Order of two Bloch levels at S in a rectangular lattice with plane group p2mm

A particle in the infinite continuum has H = −∇² + V, with

V = 0.5 C₁ + 0.3 C₂
C₁ = cos x
C₂ = cos 2x cos y

The coordinates are the phases bᵢ·r of the cell's reciprocal basis, so ∇² = ∂x² + 2∂y², with energies in units of ħ²b₁²/2m. Reciprocal vectors G = (h, j) have integer entries, and |G|² = h² + 2j².

At Bloch vector k = (1/2, 1/2), sector A is even under (x, y) → (−x, −y), and odd under (−x, y). Sector B is even under (−x, y), and odd under (x, −y). Bound their lowest levels, E_A and E_B, and Δ = E_B − E_A.

Bounds are rounded outwards (lower ones down, upper ones up). Percentages, and bounds on Δ for this V, come from the printed numbers.

Term by term, V ≥ v = −(0.5×1 + 0.3×1) = −0.8.

Sector A has symmetrized waves of kinetic energy 0.75, 2.75, 4.75, …, of which eight are needed.

function | kinetic energy t | mean square
f₁ = sin(x/2) sin(y/2) | 0.75 | 1/4
f₂ = sin(3x/2) sin(y/2) | 2.75 | 1/4
f₃ = sin(x/2) sin(3y/2) | 4.75 | 1/4
f₄ = sin(5x/2) sin(y/2) | 6.75 | 1/4
f₅ = sin(3x/2) sin(3y/2) | 6.75 | 1/4
f₆ = sin(5x/2) sin(3y/2) | 10.75 | 1/4
f₇ = sin(7x/2) sin(y/2) | 12.75 | 1/4
f₈ = sin(7x/2) sin(3y/2) | 16.75 | 1/4

C₁f₁ = −(1/2) f₁ + (1/2) f₂
C₂f₁ = (1/4) f₂ − (1/4) f₄ − (1/4) f₅ + (1/4) f₆
Vf₁ = −0.25 f₁ + 0.325 f₂ − 0.075 f₄ − 0.075 f₅ + 0.075 f₆
C₁f₂ = (1/2) f₁ + (1/2) f₄
C₂f₂ = (1/4) f₁ − (1/4) f₃ − (1/4) f₇ + (1/4) f₈
Vf₂ = 0.325 f₁ − 0.075 f₃ + 0.25 f₄ − 0.075 f₇ + 0.075 f₈

So f₁ has energy θ = 0.75 − 0.25 = 0.5, and squared couplings (after normalization) w₂ = 0.325² = 0.105625, w₄ = 0.075² = 0.005625, w₅ = 0.075² = 0.005625 and w₆ = 0.075² = 0.005625. Orthogonal to f₁ and f₂, H ≥ t + v ≥ 4.75 − 0.8 = 3.95. So E = 0.4501 is a lower bound if the Schur complement of H − E on f₁ and f₂ is nonnegative. Each other function lowers that by at most the product of its couplings over t + v − E, which leaves 1/4 × [[a, b], [b, c]], with
a = 0.0499 − 0.01125/5.4999 − 0.005625/9.4999 ≥ 0.04726
c = 2.2999 − 0.005625/3.4999 − 0.0625/5.4999 − 0.005625/11.4999 − 0.005625/15.4999 ≥ 2.28607
|b| = |0.325 + 0.01875/5.4999| ≤ 0.32841
As a > 0 and ac ≥ b², E_A ≥ 0.4501. From above, f₁ + u f₂ has energy (0.5 + 0.65 u + 2.75 u²)/(1 + u²), and u = −0.14 gives E_A ≤ 0.4541.

Sector B starts at t = 0.75, 2.75, 4.75, …, of which eight are needed.

function | t | mean square
g₁ = cos(x/2) sin(y/2) | 0.75 | 1/4
g₂ = cos(3x/2) sin(y/2) | 2.75 | 1/4
g₃ = cos(x/2) sin(3y/2) | 4.75 | 1/4
g₄ = cos(5x/2) sin(y/2) | 6.75 | 1/4
g₅ = cos(3x/2) sin(3y/2) | 6.75 | 1/4
g₆ = cos(5x/2) sin(3y/2) | 10.75 | 1/4
g₇ = cos(7x/2) sin(y/2) | 12.75 | 1/4
g₈ = cos(7x/2) sin(3y/2) | 16.75 | 1/4

C₁g₁ = (1/2) g₁ + (1/2) g₂
C₂g₁ = −(1/4) g₂ − (1/4) g₄ + (1/4) g₅ + (1/4) g₆
Vg₁ = 0.25 g₁ + 0.175 g₂ − 0.075 g₄ + 0.075 g₅ + 0.075 g₆
C₁g₂ = (1/2) g₁ + (1/2) g₄
C₂g₂ = −(1/4) g₁ + (1/4) g₃ − (1/4) g₇ + (1/4) g₈
Vg₂ = 0.175 g₁ + 0.075 g₃ + 0.25 g₄ − 0.075 g₇ + 0.075 g₈

Here θ = 0.75 + 0.25 = 1, and w₂ = 0.175² = 0.030625, w₄ = 0.075² = 0.005625, w₅ = 0.075² = 0.005625 and w₆ = 0.075² = 0.005625. Keeping g₁ and g₂, with E = 0.9788 below 4.75 − 0.8:
a = 0.0212 − 0.01125/4.9712 − 0.005625/8.9712 ≥ 0.0183
c = 1.7712 − 0.005625/2.9712 − 0.0625/4.9712 − 0.005625/10.9712 − 0.005625/14.9712 ≥ 1.75584
|b| = |0.175 + 0.01875/4.9712| ≤ 0.17878
As a > 0 and ac ≥ b², E_B ≥ 0.9788. From above, g₁ + u g₂ has energy (1 + 0.35 u + 2.75 u²)/(1 + u²), and u = −0.099 gives E_B ≤ 0.9827.

So far 0.5247 ≤ Δ ≤ 0.5326, which already puts A lower. Now let P project on a sector's n functions of least kinetic energy, listed above or not. Ritz's upper bound ignores the rest. Schur's lower bound keeps the couplings to them, but lowers V to −0.8 among them. Aronszajn's lowers W = V + 0.8 ≥ 0 to WP(PWP)⁻¹PW, and also bounds the second level, which Temple's inequality needs.

sector | n | Ritz (upper) | Schur | Aronszajn | Temple | (upper − best lower)/splitting | time
A | 1 | 0.500 | 0.427 | 0.436 | 0.428 | 12% | 3 ms
A | 3 | 0.4540 | 0.4501 | 0.4503 | 0.4439 | 0.70% | 3 ms
A | 8 | 0.450563 | 0.450551 | 0.450551 | 0.450491 | 0.0023% | 3 ms
B | 1 | 1.000 | 0.965 | 0.967 | 0.952 | 6.2% | 3 ms
B | 3 | 0.9827 | 0.9789 | 0.9789 | 0.9706 | 0.72% | 3 ms
B | 8 | 0.9794348 | 0.9794284 | 0.9794284 | 0.9793807 | 0.0012% | 3 ms

Hence 0.5288654 ≤ Δ ≤ 0.5288838, and A is lower. Among all the levels at this k (uncertified), E_A is band 1 and E_B is band 4.

First-order perturbation theory gives Δ = 0.5. Second order gives 0.5 − 0.105625/2 − 0.01125/6 − 0.005625/10 ≈ 0.44475 for A, which is provably too low, by about 1.1% of |Δ|. For B it gives 1 − 0.030625/2 − 0.01125/6 − 0.005625/10 ≈ 0.98225, which is provably too high, by about 0.53% of |Δ|.

With λV in place of V, the two unrounded second-order sums predict Δ ≈ 0.5 λ + 0.0375 λ².

λ | predicted | certified Δ
−1 | −0.463 | [−0.456, −0.455]
0.25 | 0.127 | [0.127, 0.128]
0.5 | 0.259 | [0.258, 0.259]
1 | 0.538 | [0.528, 0.529]
2 | 1.15 | [1.08, 1.09]
4 | 2.60 | [2.07, 2.08]